Three lower bounds compared for a particle on the 4-sphere

(a) A particle on the unit 4-sphere has H = −∇² + V with V = (1/4) cos²θ − (1/4) cos³θ (ħ²/2m = 1), where θ is the angle from a pole. E₀ is its lowest energy. Bound E₀ by a solvable potential, by a factorization and by Temple's inequality.
(b) As in (a), with V = 4 cos²θ − (1/4) cos³θ.

Bounds are rounded outwards (lower ones down, upper ones up), and energy variances are rounded up. Gaps, percentages and ratios of misses come from the rounded numbers as printed.

(a) The ground state has no node, so work among functions of θ alone. Here ∇²ψ = ψ″ + 3ψ′ cot θ, with weight sin³θ. With c = cos θ ∈ [−1, 1], V = c²/4 − c³/4.

Without V, level n is n(n + 3). Since
  V = c²/4 − c³/4 = (1/4)c²(1 − c) ≥ 0
min–max gives E₀ ≥ 0.

For real W(θ), integrating ‖ψ′ + Wψ‖² by parts gives H = A†A + U, with A = d/dθ + W and U = V + div W − W², where div W = W′ + 3W cot θ. As A†A ≥ 0, E₀ ≥ inf U, and a number lies under U if the difference can be written with no negative term. With W = (bc² + ac) sin θ, U = b²c⁶ + 2abc⁵ + (a² − b²)c⁴ + (−2ab + 6b − 1/4)c³ + (−a² + 5a + 1/4)c² − 2bc − a, and inf U is largest near a = −0.0250 and b = 0.0291. For W = (3c²/80 − c/40) sin θ,
  div W = 9c³/40 − c²/8 − 3c/40 + 1/40 and W² = −9c⁶/6400 + 3c⁵/1600 + c⁴/1280 − 3c³/1600 + c²/1600
  U = 9c⁶/6400 − 3c⁵/1600 − c⁴/1280 − 37c³/1600 + 199c²/1600 − 3c/40 + 1/40
  U − 1/100 = (9/6400)c⁴(c − 2/3)² + (3/32)(c − 2/5)² + c²(1 − c)(9c/6400 + 157/6400) + 39c²/6400 ≥ 0
so E₀ ≥ 1/100 = 0.01.

Let E₁ be the next level in this sector. Without V, level n is n(n + 3). Since
  V = c²/4 − c³/4 = (1/4)c²(1 − c) ≥ 0
min–max gives E₁ ≥ 4. If E₁ ≥ ρ, then (H − E₀)(H − ρ) ≥ 0, so a state of mean energy η < ρ and variance σ² gives Temple's bounds η − σ²/(ρ − η) ≤ E₀ ≤ η.

For ψ = 1, Hψ = c²/4 − c³/4. Averaging over the normalized measure, ⟨cⁿ⁺²⟩/⟨cⁿ⟩ = (n + 1)/(n + 5) and odd moments vanish, so ⟨c²⟩ = 1/5, ⟨c⁴⟩ = 3/35 and ⟨c⁶⟩ = 1/21. Then
  (ψ, Hψ) = ⟨−c³/4 + c²/4⟩ = 1/20
  ‖Hψ‖² = ⟨c⁶/16 − c⁵/8 + c⁴/16⟩ = 1/336 + 3/560 = 1/120
so η = 1/20 and σ² = 1/120 − (1/20)² = 7/1200. Thus E₀ ≥ 1/20 − (7/1200)/(4 − 1/20) = 23/474 > 0.04852.

So 0.04852 ≤ E₀ ≤ 0.05000, a gap of 3.0% of the zero-point energy. Numerically (uncertified) E₀ ≈ 0.049126. On the same scale the lower bounds 0.00000, 0.01000 and 0.04852 miss it by 100%, 80% and 1.2%, and the upper by 1.8%. Here Temple's inequality comes 0.039126/0.000606 ≈ 65 times closer than the factorization.

(b) With c = cos θ ∈ [−1, 1], V = 4c² − c³/4.

Without V, level n is n(n + 3). Since
  V = 4c² − c³/4 = c²(4 − c/4) ≥ 0
min–max gives E₀ ≥ 0.

With W = ac sin θ, U = a²c⁴ − c³/4 + (−a² + 5a + 4)c² − a, and inf U is largest near a = −0.703. For W = −(7c/10) sin θ,
  div W = 7/10 − 7c²/2 and W² = 49c²/100 − 49c⁴/100
  U = 49c⁴/100 − c³/4 + c²/100 + 7/10
  U − 87/125 = 49c⁴/100 − c³/4 + c²/100 + 1/250 = (c − 1/3)²[(49/100)(c + 23/294)² + 131/88200] + (11/5040)(c − 19/15)² ≥ 0
so E₀ ≥ 87/125 = 0.696.

Without V, level n is n(n + 3). Since
  V = 4c² − c³/4 = c²(4 − c/4) ≥ 0
min–max gives E₁ ≥ 4.

For ψ = 1 − c²/3, (H − 1)ψ = c⁵/12 − 4c⁴/3 − c³/4 + c² − 1/3. Averaging over the normalized measure, ⟨cⁿ⁺²⟩/⟨cⁿ⟩ = (n + 1)/(n + 5) and odd moments vanish, so ⟨c²⟩ = 1/5, ⟨c⁴⟩ = 3/35, ⟨c⁶⟩ = 1/21, ⟨c⁸⟩ = 1/33 and ⟨c¹⁰⟩ = 3/143. Then
  ‖ψ‖² = ⟨c⁴/9 − 2c²/3 + 1⟩ = 1/105 − 2/15 + 1 = 92/105
  (ψ, (H − 1)ψ) = ⟨−c⁷/36 + 4c⁶/9 + c⁵/6 − 5c⁴/3 − c³/4 + 10c²/9 − 1/3⟩ = 4/189 − 1/7 + 2/9 − 1/3 = −44/189
  ‖(H − 1)ψ‖² = ⟨c¹⁰/144 − 2c⁹/9 + 125c⁸/72 + 5c⁷/6 − 125c⁶/48 − 5c⁵/9 + 17c⁴/9 + c³/6 − 2c²/3 + 1/9⟩ = 1/6864 + 125/2376 − 125/1008 + 17/105 − 2/15 + 1/9 = 36989/540540
so η = 1 + (−44/189)/(92/105) = 152/207 and σ² = (36989/540540)/(92/105) − (55/207)² < 0.00751. Thus E₀ ≥ 152/207 − 0.00751/(4 − 152/207) > 0.73199.

So 0.73199 ≤ E₀ ≤ 0.73430, a gap of 0.31% of the zero-point energy. Numerically (uncertified) E₀ ≈ 0.733754. On the same scale the lower bounds 0.00000, 0.69600 and 0.73199 miss it by 100%, 5.1% and 0.24%, and the upper by 0.074%. Here Temple's inequality comes 0.037754/0.001764 ≈ 21 times closer than the factorization.